Quantum Max Cut on a triangulated polyhedron with 11 vertices, with weights

On 11 qubits, hᵢⱼ = (1 − SWAPᵢⱼ)/2 projects on a singlet. Bound the top eigenvalue λ of Σ w hᵢⱼ over the 27 edges:
w = 3 on 2–4, 2–6, 2–7, 6–7, 6–8, 7–10
w = 2 on 1–2, 1–6, 1–7, 2–3, 3–4, 3–9, 4–9, 5–6, 5–8, 5–9, 7–11, 8–9, 9–10, 9–11, 10–11
w = 1 on 2–10, 3–10, 4–5, 4–6, 7–8, 8–11

Bounds are rounded outwards (lower ones down, upper ones up). Percentages come from the printed bounds, and the share of λ that the matching achieves is rounded down.

Any state's score bounds λ from below. A maximum cut, {1,3,4,6,8,10,11} | {2,5,7,9}, misses 1–6, 2–7, 3–4, 3–10, 4–6, 5–9, 6–8, 8–11, 10–11, and scores 37/2 as a product state. Singlets on the matching 1–2, 3–4, 6–8, 7–10, 9–11 leave 1/4 on the other edges, and score 12 + 42/4 = 22.5.

From above, a star of d edges has Σh ≤ (d+1)/2, so the positive parts of 2⟨h⟩ − 1 form a fractional matching. Its dual, yᵢ + yⱼ ≥ w with y = 3/2 on {2,4,6…10} and 1/2 on {1,3,5,11}, gives λ ≤ (54 + 12.5)/2 = 33.25.

Squares of Hermitian operators are nonnegative, and expand by h² = h and {hᵢⱼ, hᵢₖ} = (hᵢⱼ + hᵢₖ − hⱼₖ)/2. Images are under the 3 symmetries generated by (2 6 7)(3 5 11)(4 8 10).
  (2 − (h₁,₂ + h₂,₄ + h₂,₆ + h₂,₇))² = 4 − 1.5(h₁,₂ + h₂,₄ + h₂,₆ + h₂,₇) − 0.5(h₁,₄ + h₁,₆ + h₁,₇ + h₄,₆ + h₄,₇ + h₆,₇), weight 15, 3 images
  (9 − 4(h₁,₂ + h₂,₆ + h₂,₇) − h₂,₃ − 3h₂,₄ − 2h₂,₁₀)² ≤ 81 − 28(h₁,₂ + h₂,₆ + h₂,₇) − 8.5h₂,₃ − 22.5h₂,₄ − 16h₂,₁₀ − 8(h₁,₆ + h₁,₇ + h₆,₇) − 1.5h₃,₄ − h₃,₁₀ − 6h₄,₆ − 4h₇,₁₀ (non-edges dropped), weight 4, 3 images
  (3 − (h₃,₉ + h₄,₉ + h₅,₉ + h₈,₉ + h₉,₁₀ + h₉,₁₁))² ≤ 9 − 2.5(h₃,₉ + h₄,₉ + h₅,₉ + h₈,₉ + h₉,₁₀ + h₉,₁₁) − 0.5(h₃,₄ + h₃,₁₀ + h₄,₅ + h₅,₈ + h₈,₁₁ + h₁₀,₁₁) (non-edges dropped), weight 57
  (3 − 2(h₂,₃ + h₂,₄ + h₃,₄))² = 9 − 6(h₂,₃ + h₂,₄ + h₃,₄), weight 30, 3 images
  (3 − 2(h₂,₄ + h₂,₆ + h₄,₆))² = 9 − 6(h₂,₄ + h₂,₆ + h₄,₆), weight 2, 3 images
  (3 − 2(h₃,₉ + h₃,₁₀ + h₉,₁₀))² = 9 − 6(h₃,₉ + h₃,₁₀ + h₉,₁₀), weight 12, 3 images
The weighted sum is ≥ 0, with constant 3×15×4 + 3×4×81 + 57×9 + 3×30×9 + 3×2×9 + 3×12×9 = 2853. Dropping non-edges, each coefficient of −h should reach 107w:
  1–2, 1–6, 1–7: 15×1.5 + 2×15×0.5 + 4×28 + 2×4×8 = 213.5, short by 0.5 each
  2–3, 5–6, 7–11: 4×8.5 + 30×6 = 214
  2–4, 6–8, 7–10: 15×1.5 + 4×22.5 + 4×4 + 30×6 + 2×6 = 320.5, short by 0.5 each
  2–6, 2–7, 6–7: 2×15×1.5 + 15×0.5 + 2×4×28 + 4×8 + 2×6 = 320.5, short by 0.5 each
  2–10, 4–6, 7–8: 15×0.5 + 4×16 + 4×6 + 2×6 = 107.5
  3–4, 5–8, 10–11: 4×1.5 + 57×0.5 + 30×6 = 214.5
  3–9, 5–9, 9–11: 57×2.5 + 12×6 = 214.5
  3–10, 4–5, 8–11: 4×1 + 57×0.5 + 12×6 = 104.5, short by 2.5 each
  4–9, 8–9, 9–10: 57×2.5 + 12×6 = 214.5
Since h ≤ 1, λ ≤ (2853 + 12)/107 < 26.7758.

Diagonalization certifies 24.1272 ≤ λ ≤ 24.1273. Measured from the lower end, the stars are 38% off and these squares 11%. At level k of a hierarchy, a semidefinite program finds the best sum of squares of degree-k polynomials in Paulis or swaps:
  Pauli level 1 (19 moments): λ ≤ 30.2380, 25% off
  swap level 1 (349 moments, 0.2 s): λ ≤ 25.0071, 3.6% off
  Pauli level 2 (349 moments, 0.5 s): λ ≤ 24.6515, 2.2% off

Uncertified ⟨h⟩ at swap level 1 (in brackets, the top eigenstate), for one edge of each symmetry class: 0.45 (0.48) on 1–2, 0.38 (0.26) on 2–3, 0.69 (0.83) on 2–4, 0.40 (0.29) on 2–6, 0.24 (0.26) on 2–10, 0.43 (0.37) on 3–4, 0.51 (0.62) on 3–9, 0.49 (0.37) on 3–10, 0.40 (0.29) on 4–9.

Total spin 11/2 scores 0. For each lower total spin S, the top eigenvalue, and its bound from swap level 1 with ⟨hS²⟩ = S(S+1)⟨h⟩ imposed:
  S = 9/2, irrep [10,1], dimension 11 − 1 = 10: x/2 ≈ 8.995, where x³ − 33x² + 321x − 917 = 0; bound 9.119
  S = 7/2, irrep [9,2], dimension 55 − 11 = 44: 16.147; bound 16.475
  S = 5/2, irrep [8,3], dimension 165 − 55 = 110: 21.178; bound 21.780
  S = 3/2, irrep [7,4], dimension 330 − 165 = 165: 23.964; bound 24.523
  S = 1/2, irrep [6,5], dimension 462 − 330 = 132: 24.127; bound 24.969
Only S = 1/2 and 3/2 have bounds reaching λ.

By the printed squares alone, the matching achieves 22.5/26.7758 ≥ 84.0% of λ.